Is there a bond in the 5gπ state of an electron and the charges 2/3 and 1/3?

An electron in ℝ³ has H = −½Δ − 2/(3r_A) − 1/(3r_B) in atomic units, with A and B fixed R apart. In ξ = (r_A+r_B)/R and η = (r_B−r_A)/R, the level that becomes 5g in the united atom, 5gπ, has axial angular momentum m = 1, no node in ξ and 3 nodes in η. With its energy E(R), does W = E + 2/(9R) have a well, or dip under its limit at infinite R?

Bounds are rounded outwards (lower ones down, upper ones up), with the well's depth rounded down and distances after "good to" up. The percentage comes from the printed numbers.

2pπ, 3dπ, 4fπ and 5gπ never cross, so at large R they end at −1/18 (n = 2 on A), −2/81 (n = 3 on A), −1/72 (n = 2 on B) and −1/72 (n = 4 on A) (in a tie B's state is lower, as it feels the larger neighbour), 5gπ with parabolic numbers n₁ = 0, n₂ = 2. There W ≈ −1/72 − 1/(9R) − 6/R² − 54/R³ (uncertified), which attracts at long range through the charges 1/3 and −1/3 of the fragments.

With E = −2p²/R², 2r_Ar_B(H−E) is the sum of X = −∂(ξ²−1)∂ + 1/(ξ²−1) + p²(ξ²−1) − Rξ on ξ > 1 and Y = −∂(1−η²)∂ + 1/(1−η²) + p²(1−η²) − (1/3)Rη on |η| < 1. X's lowest eigenvalue α and Y's fourth β grow with p and cancel at the level, so 5gπ lies above a trial energy exactly when α + β > 0 there. On Laguerre and Legendre series, X and Y are diagonal plus a sum of squares. Dropping the squares beyond a cut gives exact floors under α and β, and zeroing the coefficients beyond it gives ceilings.
An uncertified scan of the curve suggests three distances, and their energies the trial value W = −0.0182, where p² = (1/9)R + 0.0091R²:
R = 40, p² ≈ 19.004: α ≥ −31.00 and β ≥ 31.19, so α + β ≥ 0.19.
R = 50, p² ≈ 28.306: α ≤ −37.2 and β ≤ 37.1, so α + β ≤ −0.1.
R = 60, p² ≈ 39.427: α ≥ −43.4 and β ≥ 44.2, so α + β ≥ 0.8.
So W is under −0.0182 at 50 but above it at 40 and 60, and has a minimum between. Shorter cuts at N Laguerre and L Legendre terms show how many that takes:
N | L | W(40) ≥ | W(50) ≤ | W(60) ≥ | well? | time
2 | 5 | −0.02219 | −0.01649 | −0.02827 | undecided | 4 ms
2 | 7 | −0.01914 | −0.01808 | −0.01965 | undecided | 4 ms
2 | 9 | −0.01834 | −0.01828 | −0.01815 | undecided | 5 ms
3 | 11 | −0.01803 | −0.01831 | −0.01779 | yes | 5 ms

Closer triples narrow it. W(48) is at least 4.7×10⁻⁶ under W(46) and 3.3×10⁻⁵ under W(50). W(47.2) is at least 2.4×10⁻⁷ under W(47) and 1.6×10⁻⁷ under W(47.4). W(47.22) is at least 1.8×10⁻⁹ under W(47.2) and 2.2×10⁻⁹ under W(47.24). So a minimum lies within 0.02 of 47.22, where W ≤ −0.01834.

Here are more enclosures along 5gπ. The kinetic energy T, and W's slope, which the virial theorem gives as −(W+T)/R from unrounded values, are uncertified.
R | E | W + 1/72 | T | slope
28 | [−0.02314, −0.02313] | [−0.00132, −0.00130] | 0.0265 | −0.00040
38 | [−0.02364, −0.02363] | [−0.00391, −0.00389] | 0.0230 | −0.00014
48 | [−0.02298, −0.02297] | [−0.00447, −0.00445] | 0.0180 | 8×10⁻⁶
59 | [−0.02162, −0.02161] | [−0.00397, −0.00395] | 0.0138 | 6.8×10⁻⁵
76 | [−0.01960, −0.01959] | [−0.00279, −0.00277] | 0.0121 | 6.0×10⁻⁵
120 | [−0.01713, −0.01712] | [−0.00139, −0.00137] | 0.0134 | 1.6×10⁻⁵
150 | [−0.01640, −0.01639] | [−0.00103, −0.00101] | 0.0136 | 9.0×10⁻⁶

To cover the gaps between these points, note that the product RE falls as R grows, with slope −T. So a floor under E at R keeps W ≥ −0.022 inwards as far as (RE + 2/9)/(−0.022):
E(150) ≥ −0.0164 gives RW ≥ −2.46 + 2/9, good to 102.
E(102) ≥ −0.0179 gives RW ≥ −1.8258 + 2/9, good to 73.
E(73) ≥ −0.0199 gives RW ≥ −1.4527 + 2/9, good to 56.
E(56) ≥ −0.0221 gives RW ≥ −1.2376 + 2/9, good to 46.2.
E(46.2) ≥ −0.0232 gives RW ≥ −1.07184 + 2/9, good to 38.7.
E(38.7) ≥ −0.0237 gives RW ≥ −0.91719 + 2/9, good to 31.6.
E(31.6) ≥ −0.0235 gives RW ≥ −0.7426 + 2/9, good to 23.7.
E(23.7) ≥ −0.0226 gives RW ≥ −0.53562 + 2/9, good to 14.3.
E(14.3) ≥ −0.021 gives RW ≥ −0.3003 + 2/9, good to 4.
E(4) ≥ −0.0201 gives RW ≥ −0.0804 + 2/9, good to 0.
That is 10 steps. W ≥ −0.019 takes 24 steps (0.2 s). W ≥ −0.01845 takes 58 steps (0.3 s).

So the least W for R ≤ 150 is in [−0.01845, −0.01834], a gap of 2.5% of the depth 0.00445 that comes next. 5gπ is bound by at least 0.00445 hartree (0.12 eV) against −1/72. Multiplying both charges by t, at R/t, multiplies E by t² and the repulsion by t³, so it stays bound for t < 1 + 0.00445×47.22/(2/9), which is at least 1.94.